Bounds from concavity in the mass-imbalanced Hubbard model on a chain with four-rings and four sites per cell at n = 1/4

Spin-½ electrons move on an infinite one-dimensional lattice with sites A, B, C and D in each cell. Each cell's bonds, with the far end's cell offset in brackets, are of two types:
  α: A–C
  β: B–C, C–D, C–B(1), C–D(1)
Coordination numbers are 1 for A, 2 for B and D, and 5 for C.

  H = Σ_bonds [−t↑ T↑_ij − t↓ T↓_ij] + Σ_sites U d_i,

with T↑_ij = c†_i↑ c_j↑ + h.c., T↓_ij = c†_i↓ c_j↓ + h.c., n_i = n_i↑ + n_i↓ and d_i = n_i↑ n_i↓. Here t↑ = 1, t↓ = 0.8 and U = 10. There are n = 1/4 electrons per site, or 1 per cell, with any magnetization, and e is the ground-state energy per site. What do energy bounds at other values of t↓ prove about w = ⟨∂H/∂t↓⟩ per site, in any ground state at t↓ = 0.8?

Bounds on e and w are rounded outwards (lower ones down, upper ones up). Gaps come from the printed numbers.

Here w = −0.25⟨T↓_ij on α bonds⟩ − ⟨T↓_ij on β bonds⟩, averaged over equivalent terms. The ground state at t↓ = 0.8 is a trial state at any other t↓, so e(t↓) ≤ e(0.8) + (t↓ − 0.8)w. A lower bound at a larger t↓ therefore limits w from below, and one at a smaller t↓ from above.

Lower bounds come from Anderson's argument. In a symmetry-averaged state equivalent terms have equal means, so one cell of H − μ Σ n_i has the same mean as any cluster operator h with the same total coefficient for each type of term. That mean is at least the lowest level of h over all particle numbers. The equivalent sites are B ~ D. The coefficients are optimized on the sites A0 C0 B1 C1, and then on C0 A1 B1 C1 D1 B2 C2 D2, there with T_ij and S_i·S_j allowed on further pairs (T_ij = Σ_σ (c†_iσ c_jσ + h.c.) and S_i the spin at i), in 8 s a point. Sites are named by position, so B1 is site B of cell 1. Upper bounds are from matrix-product states of bond dimension up to 56. The gap between the two is given relative to the energy that the upper bound gains over uncorrelated sites, filled at random so as to minimize just the on-site terms. These have energy 0.

At t↓ = 0.8, with sites numbered from 1 as listed, the coefficients on four sites, at μ = −1.21, round to
  h = −0.8 T↓_12 − 1.6 T↓_23 − 1.6 T↓_34 − T↑_12 − 1.91 T↑_23 − 2.09 T↑_34 + 10 d_1 + 20 d_3 + 5 d_2 + 5 d_4 + 1.21 n_1 + 2.42 n_3 + 0.69 n_2 + 0.52 n_4.
With 0, 1, 2, … electrons the lowest levels are about 0.00, −1.576, −1.546, −0.41, 2.06, 7.53, 15.42, 26.80, 49.68. The proved minimum gives e ≥ [−1.5764 − 1.21]/4 ≥ −0.697.

At t↓ = 1.6, the coefficients on four sites, at μ = −1.94, round to
  h = −1.6 T↓_12 − 3.06 T↓_23 − 3.34 T↓_34 − T↑_12 − 2 T↑_23 − 2 T↑_34 + 10 d_1 + 20 d_3 + 5 d_2 + 5 d_4 + 1.94 n_1 + 3.88 n_3 + 1.11 n_2 + 0.83 n_4.
The levels are about 0.00, −2.518, −2.29, −0.69, 2.43, 8.45, 18.24, 30.56, 55.52. The proved minimum gives e ≥ [−2.5181 − 1.94]/4 ≥ −1.115.

The table's other lower bounds, including all those on 8 sites, come from separate certificates that are not shown. Unless stated otherwise, what follows uses the better lower bound in each row.
t↓ | lower bound, 4 sites | lower bound, 8 sites | upper bound | gap
0 | −0.697 | −0.550 | – | –
0.2 | −0.697 | −0.550 | – | –
0.4 | −0.697 | −0.550 | −0.531 | 3.6%
0.6 | −0.697 | −0.552 | – | –
0.8 | −0.697 | −0.577 | −0.539 | 7.1%
1.2 | −0.837 | −0.709 | – | –
1.6 | −1.115 | −0.896 | −0.792 | 13%
2.4 | −1.672 | −1.319 | – | –
3.2 | −2.230 | −1.759 | – | –

The chords from t↓ = 0.8 are:
  to 0: w ≤ (−0.539 + 0.550)/0.8 ≤ 0.014
  to 0.2: w ≤ (−0.539 + 0.550)/0.6 ≤ 0.019
  to 0.4: w ≤ (−0.539 + 0.550)/0.4 ≤ 0.028
  to 0.6: w ≤ (−0.539 + 0.552)/0.2 ≤ 0.065
  to 1.2: w ≥ (−0.709 + 0.539)/0.4 ≥ −0.425
  to 1.6: w ≥ (−0.896 + 0.539)/0.8 ≥ −0.447
  to 2.4: w ≥ (−1.319 + 0.539)/1.6 ≥ −0.488
  to 3.2: w ≥ (−1.759 + 0.539)/2.4 ≥ −0.509
So −0.425 ≤ w ≤ 0.014, from t↓ = 1.2 and 0. The trial state has −0.311 (uncertified). With four sites the range is −0.705 to 0.198. The short chord to 0.6 is not the best, and over so small a step the gap 0.038 amounts to 0.19 in w.

At t↓ = 0.4 the best chords go to 0.6 and 0: w ≥ (−0.552 + 0.531)/0.2 ≥ −0.105 and w ≤ (−0.531 + 0.550)/0.4 ≤ 0.048, against 0.000 in the trial state.
At t↓ = 1.6 the best chords go to 3.2 and 0.8: w ≥ (−1.759 + 0.792)/1.6 ≥ −0.605 and w ≤ (−0.792 + 0.577)/0.8 ≤ −0.268, against −0.321 in the trial state.
Thus w falls by at least 0.163 from t↓ = 0.4 to 1.6. Concavity also fills in the table: e(1) is at least the average of −0.577 and −0.709, so at least −0.643, and at most −0.539 + 0.2 × (0.014) ≤ −0.536.